Free energy of the spin-½ Ising ferromagnet in a tilted field on the hexagonal diamond lattice at T = 3/2

The infinite hexagonal diamond lattice has sites A, B, C and D in each cell (x,y,z). The bonds are A–B, A–B(−1,0,0), A–B(0,−1,0), A–D(0,0,−1), B–C, C–D, C–D(1,0,0), C–D(0,1,0) and their translates, where a bare letter means cell 0. Each site has Pauli matrices X, Y, Z, and H is the sum of −ZᵢZⱼ over bonds and −Xᵢ − 2 Zᵢ over sites. Bound f = −T ln tr e^(−H/T) per site.

Bounds are rounded outwards (lower ones down, upper ones up). Gaps and their scale Δ come from the printed numbers, and Δ is rounded up.

Cover the lattice with copies of a tile of N sites. The product of their Gibbs states gives Nf ≤ −T ln tr e^(−H_tile/T) + ⟨cut bonds⟩ (Gibbs–Bogoliubov). For a lower bound, put bonds related by H's symmetries in one class, and divide each coupling in the tile by the share of its class that the tiles keep. H is then the mean of that tiling's symmetric images, and as f is concave in H, Nf is at least the scaled tile's free energy.

The tile 1 = A, 2 = B, 3 = C, 4 = D has these levels.
−11.576, −5.374, −5.372, −3.777, −3.554, −0.780, −0.775, 0.564, 0.831, 2.071, 2.187, 3.995, 4.020, 4.675, 5.609, 7.254
With them unrounded, the trace is e^(7.7176) + e^(3.58) + e^(3.58) + e^(2.52) + e^(2.37) + … ≈ 2348, and the cut bonds add −4.332, so f ≤ −3.9934. Scaling 1–2, 3–4 by 3 and 2–3 by 2 makes the trace e^(10.89522) + e^(4.36) + e^(4.35) + e^(2.87) + e^(2.81) + … ≈ 54117, so f ≥ −4.0871.

These are the bounds from the most compact tiles found, with times that leave out that search.
N | bonds kept | f ≥ | f ≤ | time
4 | 3 of 8 | −4.0871 | −3.9934 | 0.02 s
8 | 8 of 16 | −4.0902 | −4.0318 | 0.08 s

Now order the sites by z, then y, then x, then letter. Give each a shield, a few earlier sites, and let h be its bonds to earlier sites plus its field. By strong subadditivity, f is at least the mean over sites of ⟨h⟩ − T[S(site and shield) − S(shield)]. Each term alone is at least −T ln λmax(R), where R is e^(−h/T) traced over the site.
A has the earlier neighbours B(−1,0,0), B(0,−1,0), D(0,0,−1), and R has eigenvalues 2.957 (×4), 8.355 (×3), 29.98. Its shield then grows by D(0,1,−1).
B has the earlier neighbour A, and R has eigenvalues 2.957, 8.355. Its shield then grows by D(0,1,−1), B(1,−1,0), D(1,0,−1).
C has the earlier neighbour B, and R has eigenvalues 2.957, 8.355. Its shield then grows by C(−1,0,0), C(1,−1,0), C(0,−1,0).
D has the earlier neighbours C, C(−1,0,0), C(0,−1,0), and R has eigenvalues 2.957 (×4), 8.355 (×3), 29.98. Its shield then grows by D(−1,0,0).
So −(3/8) ln(29.98 × 8.355 × 8.355 × 29.98) gives f ≥ −4.15. The Markov entropy decomposition instead minimizes that mean over density matrices that agree wherever their images under H's symmetries overlap, with shields grown to k sites. Its gap to the best tiling's f ≤ −4.0318 is given relative to Δ = 3.05, the most that the best lower bound lets f lie below −T ln 2.
k | unknown averages | f ≥ | gap/Δ | time
1 | 103 | −4.0838 | 1.7% | 0.3 s
2 | 135 | −4.0838 | 1.7% | 0.2 s
3 | 301 | −4.0838 | 1.7% | 0.9 s
4 | 1518 | −4.0838 | 1.7% | 14 s

These are some uncertified averages in the density matrices that attain those bounds, with a dash where none of them holds the sites.
average | k = 1 | k = 2 | k = 4
⟨ZZ⟩ on A, B | 0.971 | 0.971 | 0.971
⟨ZZ⟩ on A, D(0,0,−1) | 0.971 | 0.971 | 0.971
⟨X⟩ on A | 0.166 | 0.166 | 0.166
⟨Z⟩ on A | 0.985 | 0.985 | 0.985
⟨ZZ⟩ on B(−1,0,0), B(0,−1,0) | 0.972 | 0.971 | 0.971
⟨ZZ⟩ on B(−1,0,0), D(0,0,−1) | 0.972 | 0.971 | 0.971
⟨ZZ⟩ on A, D(0,1,−1) | – | 0.972 | 0.971

For comparison, the high-temperature series −T ln 2 − (7/2)T⁻¹ − 8T⁻² − (253/12)T⁻³ is no bound. It is set beside the bounds on f here.
T | k = 2 ≥ | tiles ≤ | series
6 | −5.086 | −4.940 | −5.062
3 | −4.146 | −3.966 | −4.916
3/2 | −4.084 | −4.031 | −13.176
3/4 | −4.084 | −4.053 | −69.384
3/8 | −4.084 | −4.053 | −466.285